Temple's bound for Be₂H₃¹⁰⁺ as a piece of the simple cubic lattice

Nuclei 1–5, of charges 1, 1, 1, 4, 4, are fixed at (0,0,0), (0,0,1), (0,1,1), (1,0,0) and (1,1,1). An electron in ℝ³, at distances r₁, …, r₅ from them, has H = −½Δ − 1/r₁ − 1/r₂ − 1/r₃ − 4/r₄ − 4/r₅ in atomic units. We enclose its ground energy E from a trial function's mean ⟨H⟩ and variance σ².

Bounds are rounded outwards (lower ones down, upper ones up), and gaps come from the printed numbers. Each basis's ⟨H⟩ and Eckart's numerator are rounded up, and ρ and Eckart's denominator down.

The point group Cs makes the sites within {1,3} and {4,5} equivalent. The distances, which the sums use unrounded, are
site | to 1 | to 2 | to 3 | to 4 | to 5 | others' charge/distance, summed | ⟨H⟩ in its 1s orbital
1 | 0 | 1 | 1.41 | 1 | 1.73 | 8.02 | −6.86
2 | 1 | 0 | 1 | 1.41 | 1.41 | 7.66 | −6.81
4 | 1 | 1.41 | 1.73 | 0 | 1.41 | 5.11 | −13.1

The ground state has no node, so the group leaves it unchanged, and all trial functions below are invariant too. If ρ is at most the next level of that symmetry, then ⟨(H−E)(H−ρ)⟩ ≥ 0, so E ≥ ⟨H⟩ − σ²/(ρ − ⟨H⟩) once ⟨H⟩ < ρ. Birman–Schwinger with N Sturmian shells on each of the 5 sites and a bounded tail certifies these floors under the first three such levels:
N | lowest | second | third | time
2 | −20.1 | −10.7 | −9.93 | 50 ms
4 | −15.1 | −8.86 | −7.54 | 60 ms
6 | −14.0 | −8.49 | −7.23 | 0.2 s
8 | −13.7 | −8.40 | −7.17 | 0.6 s
11 | −13.53 | −8.347 | −7.152 | 4.0 s
So take ρ = −8.35.

As a first trial function u, add up
2e^(−1.2rᵢ²) + 10e^(−6rᵢ²) + 9e^(−40rᵢ²) for i = 4,5.
With T = −½Δ and V = T − H, normalized u has ⟨T⟩ = 6.53, ⟨V⟩ = 19.72, ‖Tu‖² = 182.6, 2⟨Tu,Vu⟩ = 543.4 and ⟨V²⟩ = 589.8. So ⟨H⟩ is in [−13.20, −13.19] and σ² = ‖Hu‖² − ⟨H⟩² ≈ 182.6 − 543.4 + 589.8 − 174.0, from unrounded integrals, is at most 55.0, which gives E ≥ −13.20 − 55.0/4.84 ≥ −24.6.

Now give each site Gaussians with exponents 0.3×2.5ʲ, j = 0–31 for s, 1–10 for p, 1–6 for d and 2–4 for f, and keep their combinations of that symmetry; the interval integrals take 7.0 s. Temple uses the Ritz vector, and Lehmann's bound is Temple's maximized over the basis, which grows in j or in angular momentum, whichever gives the smaller σ². The split is the percentage of σ² within 0.03 of a site, from 0.03 to 0.3, and beyond 0.3 (uncertified).
basis | size | ⟨H⟩ | σ² ≤ | split | Temple | Lehmann | its gap/(−E)
s, j≤3 | 12 | −12.45 | 55.9 | 34/55/11 | −26.1 | −18.8 | 47%
s, j≤6 | 21 | −13.29 | 48.3 | 84/14/2 | −23.1 | −17.6 | 32%
s, j≤10 | 33 | −13.32 | 10.6 | 92/2/6 | −15.5 | −15.0 | 13%
s, j≤15 | 48 | −13.322 | 1.82 | 58/5/37 | −13.69 | −13.67 | 2.6%
s, j≤20 | 63 | −13.322 | 0.879 | 13/10/77 | −13.50 | −13.48 | 1.2%
sp, j≤20 | 143 | −13.4128 | 0.179 | 56/2/42 | −13.449 | −13.446 | 0.25%
sp, j≤25 | 158 | −13.4128 | 0.0894 | 13/4/83 | −13.431 | −13.428 | 0.11%
spd, j≤25 | 236 | −13.41745 | 0.0217 | 48/5/47 | −13.4218 | −13.4213 | 0.029%
spd, j≤31 | 254 | −13.41745 | 0.0121 | 6/10/84 | −13.4199 | −13.4194 | 0.015%
spdf, j≤31 | 308 | −13.417777 | 0.00327 | 22/15/63 | −13.41843 | −13.41827 | 0.0037%
In the last row Temple's bound is 0.00327/5.07 ≈ 0.00064 under ⟨H⟩, and beats the Sturmian floor −13.53.

Raising the top exponent from 2861 to 279397 divides σ² by 5.8 and lifts Temple's bound by 1.8, while the unrounded ⟨H⟩ moves by 0.0001. A missing cusp costs variance in proportion to (charge × ψ)² at the site. The best ψ has |ψ| = 0.11 at {1,3}, |ψ| = 0.057 at {2} and |ψ| = 3.0 at {4,5}, which, counting every site, predicts shares of <1%, <1% and 100%; within 0.03 of the sites, the row s, j≤10 has <1%, <1% and 100%. In the row s, j≤3, Lehmann's vector cuts Temple's error, measured from −13.417777, 2.4-fold although only 52% of it is the wanted state; 28% is the last row's second Ritz state, at −8.31.

Leaving out some of the 308 functions moves the two unrounded bounds as follows:
left out | ⟨H⟩ rises by | Lehmann falls by
j>10 | 0.00013 | 0.26
exponents up to 0.75 | 0.00033 | 0.00051
p | 0.014 | 0.017
d | 0.0033 | 0.0051
f | 0.00032 | 0.0011
those on {1,3} | 0.00058 | 0.0014
those on {2} | 5.9×10⁻⁵ | 0.00022
those on {4,5} | 1.9 | 1.6

With ρ = −10.7 from N = 2, Temple's last gap would be 0.0012 in place of 0.00064. Ignoring symmetry, ρ couldn't exceed the first excited level, about −12.929 (uncertified), which would widen the gap at least 10-fold. Lehmann's method with two levels under ρ = −7.16 gives E ≥ −13.41818. Its floor for the second level of this symmetry, with the second Ritz value, puts that level in [−8.3170, −8.3136], which is [5.1007, 5.1046] above E. By Eckart's inequality, at most (⟨H⟩ − E)/(ρ − E) ≤ 0.00041/5.06 ≤ 8.2×10⁻⁵ of the last Ritz vector's squared norm lies outside the true state. Altogether −13.41818 ≤ E ≤ −13.417777.